Consistent marginals for the chain of ℤ₂ matter and link spins

Each cell n ∈ ℤ has two spins ½, with Pauli matrices (Xₙ, Yₙ, Zₙ) and (X′ₙ, Y′ₙ, Z′ₙ), and

H = Σₙ [−XₙZ′ₙXₙ₊₁ − Zₙ − X′ₙ − 0.25 Z′ₙ].

Bound the ground-state energy per cell, e, by requiring a cluster's density matrix to look translation invariant.

Gaps and percentages come from the printed, rounded numbers, unless stated otherwise.

On the consecutive sites 1, 1′, 2, 2′ (written 1…2′), sharing each term equally among its copies gives

K = −X₁Z′₁X₂ − (1/2) (Z₁ + Z₂ + X′₁ + X′₂) − (1/8) (Z′₁ + Z′₂),

whose translates add up to H. The lowest of the 16 levels of K is −2.3392. So e ≥ −2.340 (bounds are verified and rounded outwards). Averaged over translations, the true state has the same reduced density matrix (marginal) on sites 1, 1′ and on 2, 2′, and minimizing ⟨K⟩ under that condition raises the bound to −2.221. To see what matters, each row below requires one more operator to have the same mean on all its copies in the cluster. Each was picked for its gain and simplicity, from up to 13 tried at that step.

operator | copies' means in the previous optimal density matrix | e ≥ | part of the full gain so far | lost if only this row is dropped (from unrounded values)
X′ₙ | 0.79, 0.97 | −2.309 | 26% | 86%
ZₙX′ₙ | 0.98, 0.74 | −2.232 | 91% | 74%
Zₙ | 0.80, 0.91 | −2.221 | 100% | 10%

The multipliers of these conditions add terms that cancel between translates. Rounded, they give the certificate

K′ = −X₁Z′₁X₂ − 0.7 Z₁ − 0.3 Z₂ − 1.2 X′₁ + 0.2 X′₂ − 0.125 Z′₁ − 0.125 Z′₂ + 0.6 Z₁X′₁ − 0.6 Z₂X′₂.

The lowest of the 16 levels of K′ is −2.2207. So e ≥ −2.221.

On sites 1…3, equal shares give −2.2462, and equal marginals on 1, 1′, 2 and on 2, 2′, 3 give −2.2062.

operator | copies' means in the previous optimal density matrix | e ≥ | part of the full gain so far | lost if only this row is dropped (from unrounded values)
Zₙ | 0.904, 0.825, 0.904 | −2.2103 | 90% | 3%
ZₙX′ₙ | 0.907, 0.879 | −2.2095 | 92% | 8%
X′ₙZₙ₊₁ | 0.872, 0.914 | −2.2062 | 100% | 8%

Rounded, the multipliers of these conditions give

K″ = −0.5 X₁Z′₁X₂ − 0.5 X₂Z′₂X₃ − 0.2 Z₁ − 0.6 Z₂ − 0.2 Z₃ − 0.5 X′₁ − 0.5 X′₂ − 0.125 Z′₁ − 0.125 Z′₂ + 0.18 Z₁X′₁ − 0.18 Z₂X′₂ − 0.18 X′₁Z₂ + 0.18 X′₂Z₃.

The lowest of the 32 levels of K″ is −2.207204. So e ≥ −2.2073. The last row's −2.2062 uses the multipliers before rounding, in a separate certificate.

Matrix-product states of bond dimension χ give e ≤ −2.20103 (χ = 2) and −2.20108 (χ = 4 to 32). The best product state found has −2.03078, so the correlation energy is about 0.17030. The table's three lower bounds impose no condition, equal means for the terms of H, and equal marginals. The gap from the third to −2.20108 is given relative to the correlation energy.

best cluster tried of each length | states | no condition | terms of H | marginals | gap | time
1, 1′, 2 | 8 | −2.277 | −2.277 | −2.277 | 45% | 0.4 s
1…2′ | 16 | −2.340 | −2.277 | −2.221 | 12% | 0.02 s
1…3 | 32 | −2.2462 | −2.2103 | −2.2062 | 3.0% | 0.02 s
1…3′ | 64 | −2.278 | −2.2103 | −2.2032 | 1.2% | 0.05 s
1…4 | 128 | −2.234 | −2.2029 | −2.20182 | 0.43% | 0.3 s
1…4′ | 256 | −2.254 | −2.2029 | −2.20140 | 0.19% | 3 s

Hence −2.20140 ≤ e ≤ −2.20108. The lower bound comes from the marginals on sites 1…4′, by a separate certificate that is not printed. On sites 1…4′, operators outside H close 82% of the gap left at −2.2029.

uncertified mean | optimum on 4 spins | on 8 | trial state
XₙZ′ₙXₙ₊₁ | 0.384 | 0.342 | 0.341
Zₙ | 0.870 | 0.883 | 0.884
X′ₙ | 0.871 | 0.907 | 0.908
Z′ₙ | 0.380 | 0.276 | 0.272
ZₙX′ₙ | 0.859 | 0.900 | 0.902

The optimum has entropy under 0.01 bits on sites 1…2′ but 0.42 on 1, 1′, a drop that no translation-invariant state can have. On 1…4′ the drop is 0.39 bits.

With coefficient g on O = Z′ₙ, equal marginals within sites 1…4 and freshly optimized trial states with χ ≤ 16 give:

g | e ≥ | e ≤ | product state | gap | ⟨O⟩ at the optimum | in the trial state
−0.125 | −2.17536 | −2.17525 | −2.00778 | 0.066% | 0.142 | 0.140
−0.25 | −2.20182 | −2.20108 | −2.03078 | 0.43% | 0.280 | 0.272
−0.375 | −2.2449 | −2.2426 | −2.0680 | 1.3% | 0.406 | 0.391
−0.5 | −2.3027 | −2.2981 | −2.1213 | 2.6% | 0.515 | 0.493
−0.75 | −2.453 | −2.442 | −2.313 | 8.5% | 0.675 | 0.650